Quantum Max Cut on a graph with 10 vertices and 15 edges

On 10 qubits, hᵢⱼ = (1 − SWAPᵢⱼ)/2 projects on a singlet. Bound the top eigenvalue λ of Σ hᵢⱼ over the 15 edges 1–2, 1–9, 2–3, 3–4, 3–6, 3–9, 3–10, 4–5, 5–6, 6–7, 6–9, 6–10, 7–8, 8–9, 9–10.

Bounds are rounded outwards (lower ones down, upper ones up). Percentages come from the printed bounds, and the share of λ that the matching achieves is rounded down.

Any state's score bounds λ from below. A maximum cut, {1,3,5,7,8,10} | {2,4,6,9}, misses 3–10, 6–9, 7–8, and scores 12/2 as a product state. Singlets on the matching 1–2, 3–10, 4–5, 6–9, 7–8 leave 1/4 on the other edges, and score 5 + 10/4 = 7.5.

From above, a star of d edges has Σh ≤ (d+1)/2, so the positive parts of 2⟨h⟩ − 1 form a fractional matching. Its dual, yᵢ + yⱼ ≥ 1 with y = 1/2 on every vertex, gives λ ≤ (15 + 5)/2 = 10.

Squares of Hermitian operators are nonnegative, and expand by h² = h and {hᵢⱼ, hᵢₖ} = (hᵢⱼ + hᵢₖ − hⱼₖ)/2. Images are under the 6 symmetries generated by (1 2)(3 9)(4 8)(5 7) and (1 4 7)(2 5 8)(3 6 9).
  (7 − 5h₁,₂ − 4h₁,₉)² = 49 − 35h₁,₂ − 30h₁,₉ − 10h₂,₉, weight 4, 6 images
  (10 − 4(h₁,₉ + h₈,₉) − 3(h₃,₉ + h₆,₉) − 5h₉,₁₀)² = 100 − 34(h₁,₉ + h₈,₉) − 27(h₃,₉ + h₆,₉) − 40h₉,₁₀ − 6(h₁,₃ + h₁,₆ + h₃,₈ + h₆,₈) − 8h₁,₈ − 10(h₁,₁₀ + h₈,₁₀) − 4.5h₃,₆ − 7.5(h₃,₁₀ + h₆,₁₀), weight 5, 3 images
  (2 − (h₃,₁₀ + h₆,₁₀ + h₉,₁₀))² = 4 − 2(h₃,₁₀ + h₆,₁₀ + h₉,₁₀) − 0.5(h₃,₆ + h₃,₉ + h₆,₉), weight 7
The weighted sum is ≥ 0, with constant 6×4×49 + 3×5×100 + 7×4 = 2704. Dropping non-edges, each coefficient of −h should reach 290:
  1–2, 4–5, 7–8: 2×4×35 = 280, short by 10 each
  1–9, 2–3, 3–4, 5–6, 6–7, 8–9: 4×30 + 5×34 = 290
  3–6, 3–9, 6–9: 5×4.5 + 2×5×27 + 7×0.5 = 296
  3–10, 6–10, 9–10: 2×5×7.5 + 5×40 + 7×2 = 289, short by 1 each
Since h ≤ 1, λ ≤ (2704 + 33)/290 < 9.4380.

Diagonalization certifies 8.41671 ≤ λ ≤ 8.41672. Measured from the lower end, the stars are 19% off and these squares 12%. At level k of a hierarchy, a semidefinite program finds the best sum of squares of degree-k polynomials in Paulis or swaps:
  Pauli level 1 (10 moments): λ ≤ 11.4855, 36% off
  swap level 1 (126 moments): λ ≤ 8.6743, 3.1% off
  Pauli level 2 (126 moments): λ ≤ 8.5027, 1.0% off
  swap level 1 plus products of two edges (380 moments, 0.4 s): λ ≤ 8.41690, 0.0023% off

Uncertified ⟨h⟩ at swap level 1 (in brackets, one of several top eigenstates, symmetrized), for one edge of each symmetry class: 0.78 (0.84) on 1–2, 0.63 (0.55) on 1–9, 0.39 (0.40) on 3–6, 0.45 (0.46) on 3–10. The relaxation puts 12.114 on the 36 pairs within {1…9}, where a total spin ≥ 1/2 allows (9 − 1)(9 + 3)/8 = 12. That constraint alone gives 8.6617, closing 5% of the gap.

Total spin 5 scores 0. For each lower total spin S, the top eigenvalue, and its bound from swap level 1 with ⟨hS²⟩ = S(S+1)⟨h⟩ imposed:
  S = 4, irrep [9,1], dimension 10 − 1 = 9: x/2 ≈ 3.259, where x³ − 10x² + 25x − 15 = 0; bound 3.290
  S = 3, irrep [8,2], dimension 45 − 10 = 35: 5.544; bound 5.802
  S = 2, irrep [7,3], dimension 120 − 45 = 75: 7.228; bound 7.478
  S = 1, irrep [6,4], dimension 210 − 120 = 90: 8.068; bound 8.408
  S = 0, irrep [5,5], dimension 252 − 210 = 42: 8.417; bound 8.579
Only S = 0 has a bound reaching λ.

By the printed squares alone, the matching achieves 7.5/9.4380 ≥ 79.4% of λ.